Choosing N-representability conditions beyond P, Q and G: 8 electrons in 8 orbitals of triplet 1-azabutadiene

Triplet 1-azabutadiene (C₃H₅N, SMILES C=CC=N, with its heavy atoms numbered from the left). Bond lengths in Å: C1–C2 1.36; C2–C3 1.40; C1–H5 1.07; C2–H7 1.08. We keep 8 electrons in 8 delocalized ROHF/6-31G orbitals of the triplet, named by their main parts, and freeze the other 22. Filled in the mean field: 1 = σ(C2–H7) + σ(C1–H5), 2 = σ(C2–H7) − σ(C1–H5), 3 = π(C1–C2). Half filled: 4 = p(N), 5 = p(C1) − p(C3). Empty: 6 = π*(C1–C2–C3), 7 = σ*(C2–H7) + σ*(C1–H5), 8 = σ*(C2–H7) − σ*(C1–H5).

H = Σ h_pq E_pq + ½ Σ (pq|rs)(E_pq E_rs − δ_qr E_ps), where E_pq = a_p†a_q + b_p†b_q, and a and b annihilate up and down electrons. Our bounds are for this finite model, defined by these rounded integrals, with h_pq = h_qp, (pq|rs) = (qp|rs) = (rs|pq) and all others zero. Repulsion integrals under 12 were replaced by their mean field. All energies are in millihartree.
h11 = −3013, h22 = −2936, h33 = −2680, h44 = −1875, h55 = −2127, h66 = −2385, h77 = −2115, h88 = −2024, h12 = −74, h17 = −233, h24 = 5, h25 = −1, h28 = −250, h34 = 4, h35 = −95, h36 = 156, h45 = 13, h46 = −2, h47 = 2, h48 = 4, h56 = −207, h78 = −78
(11|11) = 465, (11|22) = 466, (11|33) = 358, (11|44) = 174, (11|55) = 252, (11|66) = 376, (11|77) = 435, (11|88) = 450, (22|22) = 480, (22|33) = 348, (22|44) = 165, (22|55) = 247, (22|66) = 365, (22|77) = 439, (22|88) = 457, (33|33) = 416, (33|44) = 198, (33|55) = 310, (33|66) = 425, (33|77) = 347, (33|88) = 358, (44|44) = 642, (44|55) = 308, (44|66) = 220, (44|77) = 169, (44|88) = 168, (55|55) = 386, (55|66) = 332, (55|77) = 247, (55|88) = 252, (66|66) = 457, (66|77) = 364, (66|88) = 379, (77|77) = 434, (77|88) = 446, (88|88) = 465
(12|12) = 219, (13|13) = 17, (16|16) = 19, (17|17) = 84, (18|18) = 73, (23|23) = 15, (26|26) = 25, (27|27) = 74, (28|28) = 90, (35|35) = 67, (36|36) = 105, (56|56) = 79, (67|67) = 14, (68|68) = 18, (78|78) = 203
(11|12) = 22, (11|17) = 15, (11|28) = 23, (11|35) = 37, (11|36) = −34, (11|56) = 52, (11|78) = 21, (22|12) = −22, (22|28) = 15, (22|35) = 47, (22|36) = −15, (22|56) = 61, (22|78) = −19, (33|12) = 17, (33|17) = 70, (33|28) = 69, (33|35) = 25, (33|36) = −39, (33|56) = 41, (33|78) = 18, (44|12) = 40, (44|17) = 13, (44|28) = 12, (44|35) = −53, (44|45) = −25, (44|56) = −69, (44|78) = 39, (55|17) = 40, (55|28) = 39, (55|35) = −46, (55|36) = 16, (55|56) = −53, (66|12) = 30, (66|17) = 80, (66|18) = 15, (66|28) = 81, (66|35) = 14, (66|36) = −50, (66|56) = 31, (66|78) = 32, (77|35) = 37, (77|36) = −27, (77|56) = 51, (88|17) = 13, (88|28) = 19, (88|35) = 44, (88|36) = −22, (88|56) = 60
(12|27) = −25, (12|35) = −52, (12|36) = −92, (12|56) = −43, (12|78) = 199, (13|26) = −20, (13|68) = −15, (16|23) = −16, (16|38) = −12, (16|67) = 14, (17|28) = 85, (17|56) = 15, (18|27) = 72, (18|35) = −18, (18|36) = −39, (18|56) = −14, (23|67) = −12, (26|37) = −13, (26|68) = 19, (27|36) = −26, (27|78) = −31, (28|35) = 13, (28|56) = 18, (35|36) = 33, (35|56) = 67, (35|78) = −50, (36|56) = 17, (36|78) = −91, (37|68) = −13, (38|67) = −12, (56|78) = −42

How cheaply can we bound the energy E of the lowest triplet to within 5? The variational 2-RDM (two-electron reduced density matrix) lower bound, or bootstrap, is a semidefinite program. Its unknowns are the one- and two-body moments (expectation values), and it minimizes ⟨H⟩ under conditions that the true state meets. The moments that it finds, the minimizer, need not be those of any state. They can be taken real, and averaged over spin rotations. For an open shell, averaging over rotations makes the program smaller but the bound weaker. We start with the sum rules ⟨N⟩ = 8, ⟨E_pq N⟩ = 8⟨E_pq⟩ and ⟨S²⟩ = 2, and with ⟨O†O⟩ ≥ 0 for every O that removes two electrons (the P condition), adds two (Q) or moves one (G). At each step we try further conditions, going on to larger ones, up to a limit, if none gains much. We shortlist them by their results, and from that list keep the cheapest that meets the target, or else the cheapest that gains at least three quarters as much as the best.

For orbital 1, say, α1 = a1†a1, β1 = b1†b1, α1′ = 1 − α1, n1 = E11, m1 = 2 − n1, q1 = n1 − 1, S1 is its spin, and z1, s1 and d1 project on zero, single and double occupation. A configuration lists the number of electrons in each orbital. The upper bound comes from a truncated configuration-interaction (CI) trial state, here CISD (up to two electrons moved from 22211000), at −12845.46. Its main configurations, with their weights rounded down, are 22211000 92.2%, 22111100 3.6%, 22011200 1.7%, 11211011 0.66%, 22112000 0.37%, 02211020 0.19%. We build several such states with the help of full CI, which is affordable here, and pick one with a small error. Full CI also guides the search, by showing how much is left to gain. Numbers are computed in floating point unless they are called proved. Proved bounds are rounded outwards. Unproved energies and gains can be off by 1 in their last digit, as we round them so that they add up. Working uses the printed numbers, an expectation value given without working uses the unrounded moments, and a 0 may be a small number rounded.

Step 1. P, Q and G give −12861.82, which leaves a gap of 16.36. We show a few of the moments, rounded, in units of 10⁻³. We mostly pick ones that differ a lot from the trial state's, or that a test below depends on.
moment | meaning | trial state | minimizer
s5 | orbital 5 singly occupied | 992 | 971
m3n6 | holes in π(C1–C2) times electrons in π*(C1–C2–C3) | 111 | 162
S3·S4 | spin correlation of π(C1–C2) and p(N) | 8 | 19
S3·S5 | spin correlation of π(C1–C2) and orbital 5 | −17 | −32
S4·S6 | spin correlation of p(N) and π*(C1–C2–C3) | 7 | 18
E81E63 | electrons from orbital 1 to orbital 8 and from π(C1–C2) to π*(C1–C2–C3) | 57 | 129
E81E72 | electrons from orbital 1 to orbital 8 and from orbital 2 to orbital 7 | −62 | −89
Against the trial state, the minimizer changes the terms of H that move no electrons by +23.4. Among the others, it saves most on moving two electrons from orbitals 1 and 2 to orbitals 7 and 8 (−6.6), then two electrons from orbital 1 and π(C1–C2) to π*(C1–C2–C3) and orbital 8 (−6.0), then an electron from π(C1–C2) to π*(C1–C2–C3) (−5.6).

To find the numbered tests, we scan thousands of simple inequalities at the minimizer, and pick a few that it breaks, favouring short ones with a large estimated gain.

(1) An odd number of electrons in π(C1–C2), orbital 5 and π*(C1–C2–C3) leaves a net spin. With Y = m3 − q5 − n6 and T = S3 + S5 + S6, Y + 2Tz is odd, so its square is at least 1, and averaging over rotations gives 3Y² + 4T² ≥ 3.
⟨Y²⟩ = ⟨1 + m3 + n6 + 2 z3 − s5 + 2 d6 − 2 m3q5 − 2 m3n6 + 2 q5n6⟩ = 1000 + 96 + 92 + 2(40) − 971 + 2(39) − 2(16) − 2(162) + 2(−9) = 1
⟨T²⟩ = ⟨¾ s3 + ¾ s5 + ¾ s6 + 2 S3·S5 + 2 S3·S6 + 2 S5·S6⟩ = ¾(17) + ¾(971) + ¾(14) + 2(−32) + 2(2) + 2(−31) = 629.5
⟨3Y² + 4T² − 3⟩ = 3(1) + 4(629.5) − 3000 = −479, which is impossible. The trial state gives 15.3.

(2) While p(N) holds one electron, the other orbitals have spin ½ or 3/2, to make 1 in all. Then S4·S = ½(S² + S4² − (S − S4)²) is 1 or −½. So S4·S ≤ s4.
⟨S4·S⟩ = ⟨¾ s4 + S1·S4 + S2·S4 + S3·S4 + S4·S5 + S4·S6 + S4·S7 + S4·S8⟩ = ¾(999) + 5 + 5 + 19 + 245 + 18 + 5 + 5 ≈ 1051
⟨s4 − S4·S⟩ = 999 − 1051 = −52, which is impossible. The trial state gives 0.

Erdahl's T1 condition is ⟨O†O + OO†⟩ ≥ 0 for any sum O of products of three annihilators. The three-body terms cancel. T2 is like T1, but for products of a creator followed by two annihilators. Braces limit O to some orbitals. Three sets in braces give the orbitals for each of O's three factors. Doublet or quartet limits O to that spin. We can ask that a few orbitals have a positive reduced density matrix, with only the electron numbers and spins that the other orbitals can complete. Its higher moments are new unknowns, shared with any other condition on those orbitals.
A condition's cost is its number of Lagrange multipliers: one for an equation or inequality, and r(r + 1)/2 for each spin block with r rows, which makes 6304 for P, Q and G. Its least eigenvalue is that of its matrix at the current minimizer, in the moments' units, with a row for each distinct product of operators. Its gain is the rise in the bound when we add it and solve again. A density matrix has a row for each allowed state. Higher moments are chosen to make the least eigenvalue as large as possible, even where kept conditions share them.
To search for good orbitals for a type of condition, we estimate the gains of many choices, solve with up to three of the most promising, and list the best. Other candidates may just take the orbitals of a numbered test. In all we solve with 12 conditions, and list 7.
condition | cost | least eigenvalue | gain
(2) alone | 1 | – | 1.88
(1) for every choice of orbitals | 56 | – | 2.56
quartet T1 on {1,2,3,5,6,7,8} | 630 | −20 | 3.58
T1 on {3,4,5,6,8} | 875 | −22 | 3.66
density matrix of {3,5,6,7} | 943 | −0.46 | 4.05
T2 on {3,5,6}†{3,5,6}{3,4,5,6} | 1206 | −28 | 3.51
quartet T2 on {3,5,6,7,8} | 1275 | −28 | 3.17
We keep quartet T1 on {1,2,3,5,6,7,8}, and the gap falls to 12.78.

Step 2. The unit is now 10⁻⁴.
moment | meaning | trial state | minimizer
m1m2 | holes in orbital 1 times holes in orbital 2 | 67 | 248
m1n7 | holes in orbital 1 times electrons in orbital 7 | 148 | 317
S3·S4 | spin correlation of π(C1–C2) and p(N) | 75 | 211
S4·S5 | spin correlation of p(N) and orbital 5 | 2358 | 1794
E63² | a pair from π(C1–C2) to π*(C1–C2–C3) | −2510 | −3100

(3) The spin of p(N) can couple to π(C1–C2) only while that holds one electron, and S3·S4 is −¾ in a singlet and ¼ in a triplet. So S3·S4 ≤ ¼ s3.
⟨¼ s3 − S3·S4⟩ = ¼(392) − 211 = −113, which is impossible. The trial state gives 33. Mixing in 113/146 ≈ 77% of the trial state would repair it, so alone it can close at most that much of the gap.

(4) This tests the amplitude for moving two electrons from orbitals 1 and 7 to orbitals 2 and 8 with the T1 operators u = a1b4a7 and v = a2b4a8, writing (u,v) for ⟨u†v + vu†⟩.
(u,u) = ⟨α1β4α7 + α1′β4′α7′⟩ = ⟨¼ m1 + ¼ n7 − ¼ m1q4 − ¼ m1n7 + ¼ q4n7 − ⅓ S1·S4 + ⅓ S1·S7 − ⅓ S4·S7⟩ = ¼(208) + ¼(223) − ¼(2) − ¼(317) + ¼(1) − ⅓(49) + ⅓(−14) − ⅓(52) ≈ −10.1, which is already impossible
(v,v) = ⟨α2β4α8 + α2′β4′α8′⟩ = ⟨¼ m2 + ¼ n8 − ¼ m2q4 − ¼ m2n8 + ¼ q4n8 − ⅓ S2·S4 + ⅓ S2·S8 − ⅓ S4·S8⟩ = ¼(219) + ¼(195) − ¼(−2) − ¼(309) + ¼(−4) − ⅓(48) + ⅓(−7) − ⅓(45) ≈ −7.6, which is already impossible
(u,v) = ⟨a2†a8†a7a1⟩ = ⟨⅙ E21E87 − ⅙ E81E27⟩ = ⅙(−101) − ⅙(33) ≈ −22.3
For O = u + v, (O,O) = −10.1 + (−7.6) + 2(−22.3) ≈ −62, which is impossible. The trial state gives 7.4.

(5) An orbital that is empty or doubly occupied acts as a spin ½ (Anderson's pseudospin), which adding a pair flips. W = ¼[(n1 − 1)(n2 − 1) + (E12² + E21²)] is a product of the pseudospins of orbitals 1 and 2. It is ¼ or −¾ if neither is singly occupied, and otherwise 0. So W ≤ ¼(1 − s1).
⟨¼(1 − s1) − W⟩ = ⟨¼ m2 + ½ z1 − ¼ m1m2 − ½ E21²⟩ = ¼(219) + ½(70) − ¼(248) − ½(70) = −7.25, which is impossible. The trial state gives 4.1. So alone it can close at most 7.25/11.35 ≈ 64% of the gap.

Three-positivity is ⟨O†O⟩ ≥ 0 for every O with terms of degree one and three, with the three-body moments as new unknowns.
We solve with 21 conditions, and list 12. From a long list like this one we also drop some at random, but never the best of all.
condition | cost | least eigenvalue | gain
(5) alone | 1 | – | 0.07
(3) alone | 1 | – | 0.04
density matrix of {1,2} | 15 | −3.7 | 0.07
T1 on {4}{1,2}{7,8} | 46 | −64 | 0.07
(3) for every choice of orbitals | 56 | – | 0.28
density matrix of {3,5,6} | 105 | −6.8 | 1.08
T2 on {1,3,5,6,8}†{5}{3,5,6} | 380 | −66 | 0.93
density matrix of {2,3,5,6} | 943 | −1.8 | 2.06
three-positivity on {3,5,6} | 1094 | −61 | 1.05
quartet T2 on {1,2,3,7,8} | 1275 | −17 | 0.61
T1 on {1,2,3,6,7,8} | 2695 | −45 | 3.63
T2 on {1,3,6,7,8}†{3,5}{3,6,7,8} | 3480 | −70 | 1.46
We keep T1 on {1,2,3,6,7,8}, and the gap falls to 9.15.

Step 3.
moment | meaning | trial state | minimizer
d6 | π*(C1–C2–C3) doubly occupied | 176 | 295
S3·S4 | spin correlation of π(C1–C2) and p(N) | 75 | 210
S4·S5 | spin correlation of p(N) and orbital 5 | 2358 | 1985
S4·S6 | spin correlation of p(N) and π*(C1–C2–C3) | 66 | 191
E63² | a pair from π(C1–C2) to π*(C1–C2–C3) | −2510 | −3115

(6) The spin of p(N) can couple to π*(C1–C2–C3) only while that holds one electron. So S4·S6 ≤ ¼ s6.
⟨¼ s6 − S4·S6⟩ = ¼(336) − 191 = −107, which is impossible. The trial state gives 40.

We solve with 7 conditions, and list 4.
condition | cost | least eigenvalue | gain
(6) for every choice of orbitals | 56 | – | 0.09
density matrix of {3,4,5,6} | 943 | −4.2 | 1.74
three-positivity on {3,5,6} | 1094 | −60 | 1.03
quartet T2 on {3,4,5,6,8} | 1275 | −31 | 0.27
We keep the density matrix of {3,4,5,6}, and the gap falls to 7.41.

Step 4.
moment | meaning | trial state | minimizer
m2n7 | holes in orbital 2 times electrons in orbital 7 | 153 | 282
S4·S5 | spin correlation of p(N) and orbital 5 | 2358 | 2163
S4·S7 | spin correlation of p(N) and orbital 7 | 0 | 42
E63 | an electron from π(C1–C2) to π*(C1–C2–C3) | −53 | −44
E71E82 | electrons from orbital 1 to orbital 7 and from orbital 2 to orbital 8 | −936 | −1074
Against the trial state, the minimizer changes the terms of H that move no electrons by +12.3. Among the others, it saves most on moving two electrons from orbitals 1 and 2 to orbitals 7 and 8 (−4.0), then an electron from π(C1–C2) to π*(C1–C2–C3) (−2.7), then a pair from π(C1–C2) to π*(C1–C2–C3) (−2.0).

(7) This tests the amplitude for moving two electrons from orbitals 2 and 7 to orbitals 1 and 8 with the T1 operators u = a1b4a8, v = a2b4a7 and w = a2a4b7.
(u,u) = ⟨α1β4α8 + α1′β4′α8′⟩ = ⟨¼ m1 + ¼ n8 − ¼ m1q4 − ¼ m1n8 + ¼ q4n8 − ⅓ S1·S4 + ⅓ S1·S8 − ⅓ S4·S8⟩ = 7
(v,v) = ⟨α2β4α7 + α2′β4′α7′⟩ = ⟨¼ m2 + ¼ n7 − ¼ m2q4 − ¼ m2n7 + ¼ q4n7 − ⅓ S2·S4 + ⅓ S2·S7 − ⅓ S4·S7⟩ = 9
(w,w) = ⟨α2α4β7 + α2′α4′β7′⟩ = ⟨¼ m2 + ¼ n7 − ¼ m2q4 − ¼ m2n7 + ¼ q4n7 + ⅓ S2·S4 − ⅓ S2·S7 − ⅓ S4·S7⟩ = 30
(u,v) = ⟨a1†a8†a7a2⟩ = ⟨⅙ E12E87 − ⅙ E82E17⟩ = −29
(u,w) = 0
(v,w) = ⟨−a4†b7†b4a7⟩ = ⟨⅔ S4·S7⟩ = 28
For O = 3u + 3v − w, (O,O) = 9(7) + 9(9) + 30 + 18(−29) − 6(0) − 6(28) = −516, which is impossible. The trial state gives 96. So alone it can close at most 516/612 ≈ 84% of the gap.

T2′ extends T2 by letting each of its two squares add its own single annihilators, on any of the same orbitals, to O.
We solve with 14 conditions, and list 9.
condition | cost | least eigenvalue | gain
(7) alone | 1 | – | 0.02
T1 on {1,2,4,7,8} | 875 | −53 | 0.09
three-positivity on {3,5,6} | 1094 | 0.32 | 0.00
three-positivity on {1,2,4} | 1094 | −29 | 0.02
quartet T1 | 1596 | −6.8 | 0.18
density matrices of {1,2,4,7} and {1,4,7,8} | 1886 | −1.3 | 0.10
three-positivity on {1,2,4,7} | 5732 | −30 | 0.04
T1 on {1,2,3,5,6,7,8} | 6958 | −64 | 1.39
T2′ on {1,3,4,5,7,8}†{1,2,5}{1,7,8} | 7962 | −55 | 0.80
The last addition has cut the gain of three-positivity on {3,5,6} from 1.03 to 0.00. We keep T1 on {1,2,3,5,6,7,8}, and the gap falls to 6.02.

Step 5.
moment | meaning | trial state | minimizer
m1n7 | holes in orbital 1 times electrons in orbital 7 | 148 | 251
S1·S4 | spin correlation of orbital 1 and p(N) | 0 | 37
S2·S4 | spin correlation of orbital 2 and p(N) | 0 | 41
S4·S7 | spin correlation of p(N) and orbital 7 | 0 | 40
E71E82 | electrons from orbital 1 to orbital 7 and from orbital 2 to orbital 8 | −936 | −1054

(8) This tests the amplitude for moving two electrons from orbitals 1 and 7 to orbitals 2 and 8 with the T1 operators u = a1b4a7, v = a2b4a8 and w = b1a4a7.
(u,u) = ⟨α1β4α7 + α1′β4′α7′⟩ = ⟨¼ m1 + ¼ n7 − ¼ m1q4 − ¼ m1n7 + ¼ q4n7 − ⅓ S1·S4 + ⅓ S1·S7 − ⅓ S4·S7⟩ = 7
(v,v) = ⟨α2β4α8 + α2′β4′α8′⟩ = ⟨¼ m2 + ¼ n8 − ¼ m2q4 − ¼ m2n8 + ¼ q4n8 − ⅓ S2·S4 + ⅓ S2·S8 − ⅓ S4·S8⟩ = 4
(w,w) = ⟨β1α4α7 + β1′α4′α7′⟩ = ⟨¼ m1 + ¼ n7 − ¼ m1q4 − ¼ m1n7 + ¼ q4n7 − ⅓ S1·S4 − ⅓ S1·S7 + ⅓ S4·S7⟩ = 43
(u,v) = ⟨a2†a8†a7a1⟩ = ⟨⅙ E21E87 − ⅙ E81E27⟩ = −24
(u,w) = ⟨−a1†b4†b1a4⟩ = ⟨⅔ S1·S4⟩ = 25
(v,w) = 0
For O = 4u + 4v − w, (O,O) = 16(7) + 16(4) + 43 + 32(−24) − 8(25) − 8(0) = −749, which is impossible. The trial state gives 162.

(9) This tests the amplitude for moving two electrons from orbitals 1 and 7 to orbitals 2 and 8 with the T2 operators u = E41a7, v = E42a8 and w = E47a1.
(u,u) = ⟨½ m1 + ½ n7 + ½ m1q4 − ½ m1n7 − ½ q4n7 − 2 S1·S4⟩ = −3, which is already impossible
(v,v) = ⟨½ m2 + ½ n8 + ½ m2q4 − ½ m2n8 − ½ q4n8 − 2 S2·S4⟩ = −2, which is already impossible
(w,w) = ⟨½ m1 + ½ n7 + ½ m1q4 − ½ m1n7 − ½ q4n7 − 2 S4·S7⟩ = −8, which is already impossible
(u,v) = ⟨½ E21E87⟩ = −53
(u,w) = ⟨−¼ m1 − ¼ n7 − ¼ m1q4 + ¼ m1n7 + ¼ q4n7 + S1·S4 − S1·S7 + S4·S7⟩ = 56
(v,w) = ⟨½ E81E27⟩ = 18
For O = 2u + 2v − w, (O,O) = 4(−3) + 4(−2) + (−8) + 8(−53) − 4(56) − 4(18) = −748, which is impossible. The trial state gives 172. So alone it can close at most 748/920 ≈ 81% of the gap.

We solve with 14 conditions, and list 12.
condition | cost | least eigenvalue | gain
(9) alone | 1 | – | 0.03
(8) with any coefficients | 6 | −23 | 0.05
(9) with any coefficients | 6 | −91 | 0.03
T1 on {4}{1,2}{7,8} | 46 | −47 | 0.09
T2 on {4}†{7,8}{1,2,4,7,8} | 164 | −45 | 0.10
density matrix of {1,2,4,8} | 943 | −1.1 | 0.10
quartet T1 | 1596 | −6.1 | 0.11
density matrices of {1,2,3,4} and {1,2,4,8} | 1886 | −1.2 | 0.12
three-positivity on {1,2,4,8} | 5732 | −26 | 0.05
T2′ on {1,3,4,5,7,8}†{1,2,5}{1,7,8} | 7962 | −51 | 0.25
all of T1 | 15792 | −58 | 0.44
quartet T2 | 25200 | −13 | 0.58
We keep all of T1, and the gap falls to 5.58.

Step 6.
moment | meaning | trial state | minimizer
m3 | holes in π(C1–C2) | 812 | 932
n6 | electrons in π*(C1–C2–C3) | 775 | 877
m3n7 | holes in π(C1–C2) times electrons in orbital 7 | 11 | 103
E63 | an electron from π(C1–C2) to π*(C1–C2–C3) | −53 | −46
E71E82 | electrons from orbital 1 to orbital 7 and from orbital 2 to orbital 8 | −936 | −1051

condition | cost | least eigenvalue | gain
quartet T1 | 1596 | 0 | 0.00
three-positivity on {2,3,5,6,7} | 21330 | −13 | 0.46
quartet T2 | 25200 | −7.3 | 0.38
T2 on {1,2,3,5,6,7,8}†{5,6,7,8}{1,2,3,5,6,7,8} | 47341 | −17 | 0.69
We keep T2 on {1,2,3,5,6,7,8}†{5,6,7,8}{1,2,3,5,6,7,8}, and the gap falls to 4.89.

These six additions cost 74359, and meet the target. Leaving out each addition in turn would lose 0.00, 0.00, 0.13, 0.00, 0.34 and 0.69. So T1 on {1,2,3,5,6,7,8}, the costliest that the target can spare, could now be dropped, which would save 6958 and leave a gap of 4.89. For comparison, P, Q and G would leave 5.78 with all of T1 at a cost of 15792, or 3.03 with all of T2′ at a cost of 164856.

For the member of the multiplet with Sz = S, which S₊ annihilates, instead of the average over rotations, P, Q and G alone would cost 18200 and leave an energy gap of 9.65.

For the conditions that we kept, the Lagrange multipliers write H as a constant plus terms with nonnegative expectation values (a sum-of-squares certificate, too long to print). Rounding them and the trial state, checking in exact arithmetic and rounding the result outwards proves −12850.36 ≤ E ≤ −12845.46.
Evaluating the certificate in the trial state shows where the remaining gap is, rounded so as to add up: 0.22 in P, 0.20 in Q, 2.15 in G, 0.24 in the density matrix of {3,4,5,6}, 0.73 in all of T1 and 1.35 in T2 on {1,2,3,5,6,7,8}†{5,6,7,8}{1,2,3,5,6,7,8}. The other conditions have under 0.01 each. Full CI gives −12848.30, so 2.84 of the gap is the trial state's own error.